Raising a lower bound with T1 and T2 operators, a few at a time: one Si=N bond of the molecule C[SiH]=NS with its C–Si–N–S dihedral at 20°

The molecule CH₅NSSi (SMILES C[SiH]=NS), turned about its Si–N bond so that the dihedral C–Si–N–S is 20° (from 0°). Bond lengths in Å: Si–N 1.62. We keep 4 electrons in 4 atom-centred combinations of RHF/6-31G orbitals, and freeze the other 44. They are 1 = sp(Si→N), 2 = sp(N→Si), 3 = p(Si), 4 = p(N).

Let a_p and b_p remove an up and a down electron from orbital p, and E_pq = a_p†a_q + b_p†b_q. Then H = Σ h_pq E_pq + ½ Σ (pq|rs) (E_pq E_rs − δ_qr E_ps) is defined by these rounded integrals, with h_pq = h_qp and (pq|rs) = (qp|rs) = (rs|pq). Any others are set to zero. That can drop small repulsion integrals. With that and the rounding, this H is only a model of the active space. Energies are in millihartree.
h11 = −1403, h22 = −2412, h33 = −1178, h44 = −1958, h12 = −501, h13 = 6, h14 = 6, h23 = 5, h24 = −5, h34 = −106
(11|11) = 440, (11|22) = 428, (11|33) = 360, (11|44) = 353, (22|22) = 902, (22|33) = 309, (22|44) = 678, (33|33) = 372, (33|44) = 274, (44|44) = 697
(12|12) = 17, (13|13) = 43, (14|14) = 10, (23|23) = 2, (24|24) = 85, (34|34) = 5
(11|12) = 31, (11|13) = −3, (11|14) = −4, (11|24) = −2, (11|34) = 7, (22|12) = 23, (22|13) = −2, (22|24) = −3, (22|34) = −8, (33|12) = 11, (33|13) = −5, (33|14) = −5, (33|24) = −3, (44|12) = 12, (44|14) = 4, (44|24) = 5, (44|34) = −10
(12|34) = 5, (13|14) = 13, (13|23) = 2, (13|24) = 19, (14|23) = 2, (14|24) = 13

E₀ is the lowest energy of this finite-basis H for N↑ = 2 up and N↓ = 2 down electrons. Write u_p = a_p†a_p and d_p = b_p†b_p for the occupations. ⟨H⟩ is linear in the moments, the expectation values of normal-ordered products, which make up the reduced density matrices (RDMs). As H is real, we can take the state to be real, so that a product and its adjoint have the same moment. We also average every state over exchanging up and down, so that ⟨d1⟩ = ⟨u1⟩ and so on. Minimizing ⟨H⟩ over all values of the moments that meet a chosen set of necessary conditions is a semidefinite program, and gives a lower bound (the variational 2-RDM method, or bootstrap).

The N-representability conditions that we impose are:
- Sum rules: ⟨(N↑ − 2)X⟩ = ⟨(N↓ − 2)X⟩ = 0, where X is 1, a_p†a_q or b_p†b_q.
- The square O†O has ⟨O†O⟩ ≥ 0 for every real combination O of the operators in a chosen basis, so that their moment matrix ⟨A†B⟩ is positive semidefinite. It has a block for each way of changing N↑ and N↓, up to exchanging them: a†a (with b†b and 1), a†b, aa, ba, a†a†, a†b†, a and a†. Complete blocks give the P (pair), Q (hole pair) and G (particle–hole) conditions.

For a cubic operator O, the three-body terms cancel in the anticommutator {O†, O} = O†O + OO†, which we take as its square. So ⟨{O†, O}⟩ ≥ 0 is one more condition on the same moments (Erdahl). Cubic operators in the basis get blocks of their own, with entries ⟨{A†, B}⟩. The blocks are a†aa (with b†ba) and b†aa, which if complete give the T2 condition, and aaa and baa, which give T1. As in the T2′ condition, block a†aa can also take linear operators L′ and L″, through ⟨(O + L′)†(O + L′) + (O + L″)(O + L″)†⟩ ≥ 0. We still write this as ⟨{O†, O}⟩, counting L′ and L″ among O's terms and marking them, as in a1′ and a1″.

This H is small enough to diagonalize, so we do that first. To make a trial state, we take the main kets of the exact lowest state, and optimize and round their amplitudes. This trial state, which we don't normalize, gives an upper bound. In its kets, pq creates the singlet pair a_p†b_q† + a_q†b_p†, and pp creates a_p†b_p†.
ψ = 500|22 34⟩ + 435|22 44⟩ + 381|12 44⟩ + 356|12 34⟩ + 260|11 44⟩ + 235|22 33⟩ + 182|11 34⟩ + 125|12 33⟩ + 52|11 33⟩ + 26|13 24⟩ − 24|11 22⟩ − 12|33 44⟩ − 9|14 22⟩ − 8|23 44⟩ + 7|24 33⟩ − 6|13 44⟩ + 5|11 24⟩ − 4|13 22⟩ + 4|14 33⟩
Its energy is U ≈ −5697.515, and its correlation energy, counted from the determinant of its most occupied natural orbitals, is 43. The orbitals hold 0.64, 1.36, 0.73 and 1.27 electrons. By the gap we mean U minus the lower bound, and by a gain or loss a rise or fall of the lower bound. We also use E₀ to judge our progress and decide when to stop.

We start with every linear and quadratic operator in the basis. The bound is then −5698.466.

At each step we look for single operators or small groups that would rule out the current minimizer, and shortlist them, mainly by cheap estimates that use ψ. We try each candidate by solving again, and keep the one that raises the bound most per operator. Those that we show or work through are picked afterwards: the winner, and a sample that favours large gains and violations. Choices are made before rounding, and ties or very near ties are broken arbitrarily. Gains, losses and computed bounds follow from the rounded gaps, so a very small gain or loss shows as zero. Moments, matrix entries, weights and other diagnostics are each rounded from unrounded values, so they can disagree in the last digits, or show as zero when small. Numbers are computed in floating point unless they are called proved. Proved bounds are rounded outwards, and the windows between them come from the printed numbers, as do percentages. By the minimizer we mean the optimal moments, taken near their analytic centre if they aren't unique.

The dual solution is a certificate: it writes ⟨H⟩ as the bound plus nonnegative terms, such as weighted squares. A term's slack is its value in ψ, so the slacks add up to the gap and show where the bound, or ψ, falls short. In a tight certificate, an operator's square can therefore have a large weight only if the operator nearly annihilates ψ. A certificate's split into squares isn't unique, so squares that we quote in different places can come from different splits.

Step 1. The gap is 0.951. We try 22 candidates, and show 5.
Slack in each block or other part of the certificate, leaving out any that rounds to zero: a†a 0.71, a†b 0.15, aa 0.02, a†a† 0.02, a†b† 0.05.
Terms with most slack, taking at most one from each block: the square of u3 + d3 + 0.91 u1 − 1.76 + … with weight 262 has 0.37.
Gains from some candidates: b1†a2a1, b3†a3a1 and b4†a3a2 → 0.041; b1†a4a1, b2†a4a2 and b3†a2a1 → 0.097; b4†a2a1 and b4†a4a3 → 0.014; b2a3a1, b1a3a2 and b3a4a3 → 0.097; b4a4a1, b3a4a2 and b1a4a3 → 0.041.
A larger group can help where its members can't. So when progress is slow, we may also add many of a block's operators at once, and repeatedly drop those that the certificate needs least. Of the groups along the way that are small enough for one step (never over 14) and keep over 15% of the gain that the pruning starts with, we take the one that gains most per operator. Blocks that are hardly violated or lack fewer than four operators are left out. A dash means that the operators added gain too little to be worth pruning, or that pruning left no such group. In block a†aa the pruning starts from only 64 of the missing operators.
block | lowest eigenvalue if complete | missing operators | gain from all | group left by pruning | its gain | per operator
a†aa | −0.0044 | 96 | 0.941 | a2†a3a1, u4a3, b1†b3a1, b1†b2a3, b2†b1a4, b4†b2a1, b4†b3a3, d4a3, d4a4, a3′, a2″, a3″, a4″ | 0.135 | 0.010
b†aa | −0.0018 | 24 | 0.659 | b1†a2a1, b1†a3a1, b1†a4a3, b2†a4a1, b2†a3a2, b2†a4a2, b2†a4a3, b3†a3a1, b3†a4a1, b3†a4a2, b4†a3a1, b4†a3a2 | 0.563 | 0.047
baa | −0.0018 | 24 | 0.659 | b1a2a1, b2a2a1, b2a3a1, b3a3a1, b2a4a1, b4a4a1, b2a3a2, b3a3a2, b1a4a2, b3a4a2, b4a4a2, b1a4a3 | 0.563 | 0.047
We keep b1†a2a1, b1†a3a1, b1†a4a3, b2†a4a1, b2†a3a2, b2†a4a2, b2†a4a3, b3†a3a1, b3†a4a1, b3†a4a2, b4†a3a1 and b4†a3a2.

If a square averages to −v at the minimizer, forcing it up to zero should raise the bound by about kv²/2, where k is its stiffness. A new operator often gains more than that, since it allows other squares too. One extra solve gives the stiffness of every square: 1/k = gᵀ(∇²Φ)⁻¹g, where g is the gradient of that average with respect to the independent moments, and Φ = −μ Σ log det is the interior-point solver's barrier, summed over the blocks and scalar inequalities, at the central path's point with μ = gap/200.

Step 2. The gap is 0.388. We try 22 candidates, and show 9.
(a) The minimizer has ⟨u3d3⟩ = 0.0525 (0.0534 in ψ). For A = b3a3a2, B = b3a4a1 and C = b4a3a2,
⟨{A†, A}⟩ = 1 − ⟨u2⟩ − 2⟨u3⟩ + ⟨u2u3⟩ + ⟨u2d3⟩ + ⟨u3d3⟩ = 0.16935
⟨{A†, B}⟩ = ⟨a1†a4†a3a2⟩ = 0.22515, ⟨{B†, B}⟩ = 1 − ⟨u1⟩ − ⟨u3⟩ − ⟨u4⟩ + ⟨u1u4⟩ + ⟨u1d3⟩ + ⟨u3d4⟩ = 0.29945
⟨{A†, C}⟩ = −⟨a3†a4⟩ + ⟨d2a3†a4⟩ + ⟨d3a3†a4⟩ = −0.0095, ⟨{B†, C}⟩ = 0, ⟨{C†, C}⟩ = 1 − ⟨u2⟩ − ⟨u3⟩ − ⟨u4⟩ + ⟨u2u3⟩ + ⟨u2d4⟩ + ⟨u3d4⟩ = 0.30
So O = A − 0.75B + 0.03C has ⟨{O†, O}⟩ = −0.00023, against 0.000050 in ψ.
Adding b3a4a1, b3a3a2 and b4a3a2 would give the enlarged matrix the lowest eigenvalue −0.00014, whose eigenvector's square has stiffness 780000, which suggests a gain of 0.008. They gain 0.009, though none of them helps alone.
(b) For A = b3†a4a1, B = b3†a3a2 and C = b4†a3a1,
⟨{A†, A}⟩ = ⟨u3⟩ + ⟨u1u4⟩ − ⟨u1d3⟩ − ⟨u3d4⟩ = 0.16935
⟨{A†, B}⟩ = ⟨a1†a4†a3a2⟩ = 0.22515, ⟨{B†, B}⟩ = ⟨u3⟩ + ⟨u2u3⟩ − ⟨u2d3⟩ − ⟨u3d3⟩ = 0.29945
⟨{A†, C}⟩ = −⟨a3†b3†b4a4⟩ = −0.1248, ⟨{B†, C}⟩ = −⟨a1†b3†b4a2⟩ = −0.1738, ⟨{C†, C}⟩ = ⟨u4⟩ + ⟨u1u3⟩ − ⟨u1d4⟩ − ⟨u3d4⟩ = 0.21
So O = A − 0.78B − 0.05C has ⟨{O†, O}⟩ = −0.00025, against 0.000029 in ψ.
Adding b3†a3a2 would give eigenvalue −0.00040 and stiffness 330000, so we expect 0.026. It gains 0.037.
Gains from other candidates: b1†a3a2 → 0.004; b1†a4a2 → 0.002; b2†a2a1, b4†a4a1 and b4†a4a2 → 0.052; b2†a3a1 → 0.007; b4†a4a1 → 0.028; b4†a4a3 → 0.005; b4a3a1, b4a4a1 and b4a3a2 → 0.006.
We keep b3†a3a2, which takes two electrons from sp(N→Si) and p(Si) and puts one into p(Si). To see why b3†a4a1 and b3†a3a2 go together, note that b3†a4a1|12 44⟩ = b3†a3a2|22 34⟩. These kets have amplitudes 381 and 500 in ψ, so they cancel in b3†a4a1 − 0.76 b3†a3a2. Its square averages to 0.0003 in ψ, against 0.17 for b3†a4a1 alone. The new certificate has b3†a3a2 in the square of b1†a2a1 + 0.83 b2†a4a3 − 0.52 b1†a4a3 + 0.32 b3†a4a1 − 0.31 b3†a3a2 + 0.26 b3†a4a2 + …, with weight 175, and its cross terms with b3†a3a2 supply −28 of the coefficient −32 of ⟨u2a3†a4⟩ in ⟨H⟩.

Step 3. The gap is 0.351. We try 22 candidates, and show 4.
Gains from some candidates: b2†a2a1 → 0.011; b3†a4a3 → 0.002; b4†a4a3 → 0.002; b2a4a1, b1a4a2 and b4a4a3 → 0.001.
We again add many operators at once and prune them. In block a†aa the pruning starts from only 64 of the missing operators.
block | lowest eigenvalue if complete | missing operators | gain from all | group left by pruning | its gain | per operator
a†aa | −0.0010 | 96 | 0.341 | – | – | –
b†aa | −0.00029 | 11 | 0.059 | b1†a4a1, b1†a3a2, b2†a2a1, b4†a4a2 | 0.036 | 0.0090
baa | −0.00029 | 24 | 0.059 | b3a2a1, b4a2a1, b2a3a1, b3a3a1, b1a4a1, b2a4a1, b4a4a1, b2a3a2, b3a3a2, b1a4a2, b2a4a2, b4a4a2, b2a4a3, b4a4a3 | 0.041 | 0.0029
We keep b2†a2a1, which takes two electrons from sp(Si→N) and sp(N→Si) and puts one into sp(N→Si).

Step 4. The gap is 0.340. We try 19 candidates.
Slack by part: a†a 0.242, a†b 0.003, ba 0.045, a†b† 0.029, b†aa 0.021.
Terms with most slack: the square of u1 + d1 + 0.74 u3 − 1.91 + … with weight 486 has 0.20.
As a check, we then solve for each operator not yet in block b†aa, with these gains: b1†a4a1 → 0.002; b1†a3a2 → 0.004; b1†a4a2 → 0.002; b2†a3a1 → 0.006; b3†a2a1 → 0.001; b3†a4a3 → 0.001; b4†a2a1 → 0.010; b4†a4a1 → 0.007; b4†a4a2 → 0.009; b4†a4a3 → 0.002.
The best of these is also the best of our candidates. We keep b4†a2a1, which takes two electrons from sp(Si→N) and sp(N→Si) and puts one into p(N). The new certificate has b4†a2a1 in the square of b2†a3a2 + 0.92 b1†a3a1 + 0.74 b4†a2a1 − 0.5 b1†a4a3 + …, with weight 152.

Step 5. The gap is 0.330. We try 11 candidates, and show 9.
add | lowest eigenvector of the enlarged matrix | eigenvalue −v | eigenvector's square in ψ | k | kv²/2 | gain
b1†a3a2 | 0.6 b2†a2a1 + 0.5 b4†a2a1 − 0.3 b2†a4a3 + 0.04 b1†a3a2 + … | −0.000032 | 0.0000063 | 15000000 | 0.008 | 0.011
b1†a3a2, b2†a3a1 | 0.6 b4†a2a1 − 0.4 b1†a3a2 − 0.4 b2†a3a2 − 0.3 b2†a3a1 + … | −0.000091 | 0.0000074 | 1700000 | 0.007 | 0.020
b1†a3a2, b2†a3a1, b4†a4a3 | 0.5 b4†a4a3 − 0.4 b4†a2a1 + 0.4 b2†a3a2 + 0.4 b1†a3a2 + … | −0.00012 | 0.000005 | 1200000 | 0.009 | 0.023
b1†a4a2 | 0.5 b2†a2a1 − 0.5 b4†a3a2 + 0.3 b4†a2a1 − 0.1 b1†a4a2 + … | −0.000022 | 0.000010 | 11000000 | 0.003 | 0.006
b2†a3a1 | 0.6 b4†a2a1 + 0.5 b2†a2a1 − 0.3 b4†a3a2 − 0.03 b2†a3a1 + … | −0.000039 | 0.0000067 | 13000000 | 0.010 | 0.012
b3†a4a3 | 0.6 b2†a2a1 + 0.5 b4†a2a1 − 0.3 b3†a4a3 − 0.3 b2†a4a3 + … | −0.000021 | 0.0000047 | 5900000 | 0.001 | 0.004
b4†a4a1 | 0.6 b3†a3a1 + 0.5 b4†a4a1 − 0.3 b2†a2a1 + 0.2 b4†a3a2 + … | −0.000028 | 0.000018 | 880000 | <0.001 | 0.002
b4†a4a2 | 0.6 b4†a4a2 + 0.4 b3†a3a2 + 0.3 b2†a3a2 + 0.3 b3†a4a1 + … | −0.000059 | 0.000010 | 790000 | 0.001 | 0.005
b4†a4a3 | 0.7 b4†a4a3 − 0.3 b3†a3a2 + 0.3 b3†a4a1 + 0.3 b2†a3a2 + … | −0.000040 | 0.0000066 | 1200000 | 0.001 | 0.002
We keep b2†a3a1, which takes two electrons from sp(Si→N) and p(Si) and puts one into sp(N→Si).

Step 6. The gap is 0.318. We try 10 candidates, and show 7.
add | eigenvector | −v | in ψ | k | kv²/2 | gain
b1†a4a1 | 0.5 b1†a4a1 + 0.5 b2†a4a2 + 0.4 b2†a3a2 + 0.3 b2†a4a3 + … | −0.000023 | 0.0000014 | 6500000 | 0.002 | 0.005
b1†a3a2 | 0.6 b4†a2a1 − 0.4 b2†a3a2 − 0.4 b1†a3a2 − 0.3 b2†a3a1 + … | −0.000075 | 0.0000063 | 1800000 | 0.005 | 0.008
b1†a3a2, b4†a4a3 | 0.5 b4†a4a3 + 0.4 b2†a3a2 + 0.4 b1†a3a2 − 0.4 b4†a2a1 + … | −0.00011 | 0.000003 | 1100000 | 0.007 | 0.011
b1†a4a2, b3†a4a3 | 0.7 b3†a4a3 + 0.4 b2†a4a1 + 0.3 b2†a4a2 + 0.3 b1†a3a1 + … | −0.000081 | 0.0000053 | 1300000 | 0.004 | 0.009
b3†a4a3 | 0.7 b3†a4a3 − 0.4 b4†a3a2 − 0.3 b3†a3a1 + 0.3 b4†a2a1 + … | −0.000032 | 0.000010 | 1300000 | 0.001 | 0.002
b4†a4a1 | 0.6 b3†a3a1 + 0.6 b4†a4a1 − 0.3 b2†a2a1 + 0.2 b3†a4a2 + … | −0.000037 | 0.0000037 | 860000 | 0.001 | 0.003
b4†a4a2 | 0.6 b4†a4a2 + 0.4 b3†a3a2 + 0.3 b2†a3a2 + 0.3 b1†a3a1 + … | −0.000061 | 0.0000072 | 750000 | 0.001 | 0.004
We keep b1†a3a2, which takes two electrons from sp(N→Si) and p(Si) and puts one into sp(Si→N). Note that (b1†a3a2)†|11 44⟩ = −(b2†a3a1)†|22 44⟩. These kets have amplitudes 260 and 435 in ψ, so they cancel in the adjoint of b1†a3a2 + 0.6 b2†a3a1. Its square averages to 0.12 in ψ, against 0.24 for b1†a3a2 alone. The new certificate has b1†a3a2 in the square of b4†a2a1 − 0.52 b2†a3a2 − 0.39 b1†a3a2 − 0.3 b2†a3a1 + …, with weight 146.

At step 6 we also tried adding many operators at once and pruning them, but got no better small group. With 17 operators added, the bound is −5697.825 and the gap is 0.310. We stop here, after trying two more steps and undoing them, because they gain little per operator. The first one's best candidate, b3†a2a1, would gain only 0.004. Adding many operators at once and pruning them gives no better small group.

To judge what completing one block would gain, we can add up kv²/2 over the negative eigenvectors that it would have at the last minimizer:
block | lowest eigenvalue | Σ kv²/2 | gain
a†aa | −0.00081 | 0.28 | 0.300
b†aa | −0.000059 | 0.005 | 0.018
aaa | 0 | 0 | 0.000
baa | −0.000059 | 0.005 | 0.018
Completing every cubic block would leave a gap of 0.010.

To see which of the first 5 choices still matter, we take each out of the final basis in turn:
operators | gain when added | loss if removed now
b1†a2a1, b1†a3a1, b1†a4a3, b2†a4a1, b2†a3a2, b2†a4a2, b2†a4a3, b3†a3a1, b3†a4a1, b3†a4a2, b4†a3a1, b4†a3a2 | 0.563 | 0.613
b3†a3a2 | 0.037 | 0.018
b2†a2a1 | 0.011 | 0.021
b4†a2a1 | 0.010 | 0.019
b2†a3a1 | 0.012 | 0.009

The sum-of-squares certificate for the conditions that we chose, rounded to rational numbers and verified in exact arithmetic, proves E₀ ≥ −5697.825. These are some of its main squares:
weight | operator | slack
517 | d1 + 0.84 u1 + 0.72 d3 − 1.76 + … | 0.180
404 | b2†a2a1 + 0.21 b1†a2a1 − 0.15 b3†a4a2 + 0.14 b4†a3a1 + … | 0.001
348 | b2†a3a2 + 0.82 b1†a3a1 + 0.28 b4†a2a1 − 0.11 b2†a4a1 + … | 0.0003
326 | b2†a4a3 − 0.53 b1†a2a1 + 0.43 b4†a3a2 + 0.43 b3†a3a1 + … | 0.003
218 | b4†a2a1 + 0.33 b1†a3a1 − 0.3 b1†a3a2 − 0.23 b2†a3a1 + … | 0.002
151 | b4†a3a2 + b1†a4a3 + 0.97 b1†a2a1 + 0.65 b3†a3a1 + … | 0.004
Note that (b2†a3a2)†|12 44⟩ = −(b1†a3a1)†|12 44⟩. So this ket of ψ is annihilated by the adjoint of b2†a3a2 + b1†a3a1. Its square averages to 0.0009 in ψ, against 0.23 for b2†a3a2 alone.
Note that (b1†a3a1)†|12 34⟩ = (b2†a3a1)†|22 34⟩. These kets have amplitudes 356 and 500 in ψ, so they cancel in the adjoint of b1†a3a1 − 0.71 b2†a3a1. Its square averages to 0.16 in ψ, against 0.25 for b1†a3a1 alone.
Note that (b4†a3a2)†|12 44⟩ = −(b3†a3a1)†|22 34⟩. These kets have amplitudes 381 and 500 in ψ, so they cancel in the adjoint of b4†a3a2 + 0.76 b3†a3a1. Its square averages to 0.0010 in ψ, against 0.17 for b4†a3a2 alone.

With the trial state, we have proved −5697.825 ≤ E₀ ≤ −5697.514, a window of 0.311, or 0.72% of ψ's correlation energy. Our earlier diagonalization gave E₀ ≈ −5697.524, so the lower bound is off by 0.301 and the upper by 0.010.